An image state above a dielectric film

A film of thickness d = 10 and permittivity 2 lies on a substrate of permittivity 6, so v = (1/12)/z + (1/9)Σ (−1/6)ⁿ⁻¹/(z + 10n) over n ≥ 1. In atomic units H = −½ d²/dz² + V on the continuum z > 0, with a hard wall at 0 and V = −v. Enclose E, the third level.

Bounds are rounded outwards (lower ones down, upper ones up), and coefficients so as to raise the parabola. Gaps and percentages come from the printed numbers.

Near 0, v ≈ (1/12)/z + 0.01028, and far out v ≈ (5/28)/z − (40/49)/z². Since V ≥ −(5/28)/z, the Coulomb level with two nodes, n = 3, gives E ≥ −(5/28)²/(2·3²) = −25/14112. V is concave in z², so it lies below the parabola −0.00144 + 0.00000001458z² that touches at z = 180. Its frequency is ω = √0.00000002916, so E ≤ −0.00144 + 5.5ω ≤ −0.0005.

Some values, each from the unrounded v:
z | z·v | V | parabola
3 | 0.107 | −0.0356 | −0.00144
10 | 0.133 | −0.0133 | −0.00144
20 | 0.149 | −0.00746 | −0.00143
50 | 0.164 | −0.00329 | −0.00140
70 | 0.168 | −0.00240 | −0.00137
100 | 0.171 | −0.00171 | −0.00129
200 | 0.175 | −8.73e-4 | −8.57e-4
500 | 0.177 | −3.54e-4 | 0.00221

Temple's E ≥ ⟨H⟩ − variance/(ρ − ⟨H⟩) needs a floor ρ under all but three levels. Counting nodes in a staircase below V gives ρ = −0.000815.

Lehmann's and Ritz's bounds from z (1 + (α − 1/12)z)exp(−αz), with a geometric sequence of α chosen afresh in each row. The moments (uncertified) are Ritz's, and the variance is that of the mixture with the highest Temple bound. Gaps are relative to the binding at the best upper bound.
functions | first α | ratio | ⟨z⟩ | ⟨v⟩ | variance | lower | upper | gap/binding | seconds, given the α
3 | 0.046 | 1.3 | 94.4 | 0.00253 | 7.4e-9 | −0.001338 | −0.001322 | 0.012 | 0.02
4 | 0.04 | 1.5 | 99.9 | 0.00239 | 9.0e-10 | −0.0013246 | −0.0013228 | 0.0014 | 0.02
5 | 0.05 | 1.2 | 96.4 | 0.00246 | 4.2e-10 | −0.00132473 | −0.00132402 | 5.4e-4 | 0.02
7 | 0.05 | 1.2 | 97.0 | 0.00245 | 1.1e-10 | −0.001324302 | −0.001324237 | 4.9e-5 | 0.02
10 | 0.04 | 1.2 | 97.1 | 0.00245 | 1.7e-13 | −0.00132427789 | −0.00132427768 | 1.6e-7 | 0.03

So −0.00132427789 ≤ E ≤ −0.00132427768. Half of the variance comes from z < 10 with three functions, and from z < 130 with 10. Relative to the binding energy, the earlier lower bound falls short of the best upper one by 34% (Coulomb). The state is bound by about 36.0 meV, 5.1 nm above the wall on average.

Some low levels:
level | parabola | lower | upper
1 | −0.00469 | −0.0078219 | −0.0078218
2 | −0.00116 | −0.0026325 | −0.0026324
3 | −0.0005 | −0.0013243 | −0.0013242
4 | −0.000275 | −0.0007968 | −0.0007967
The first two levels' upper bounds give binding energies in the ratio 3.0, against 4 for 1/z.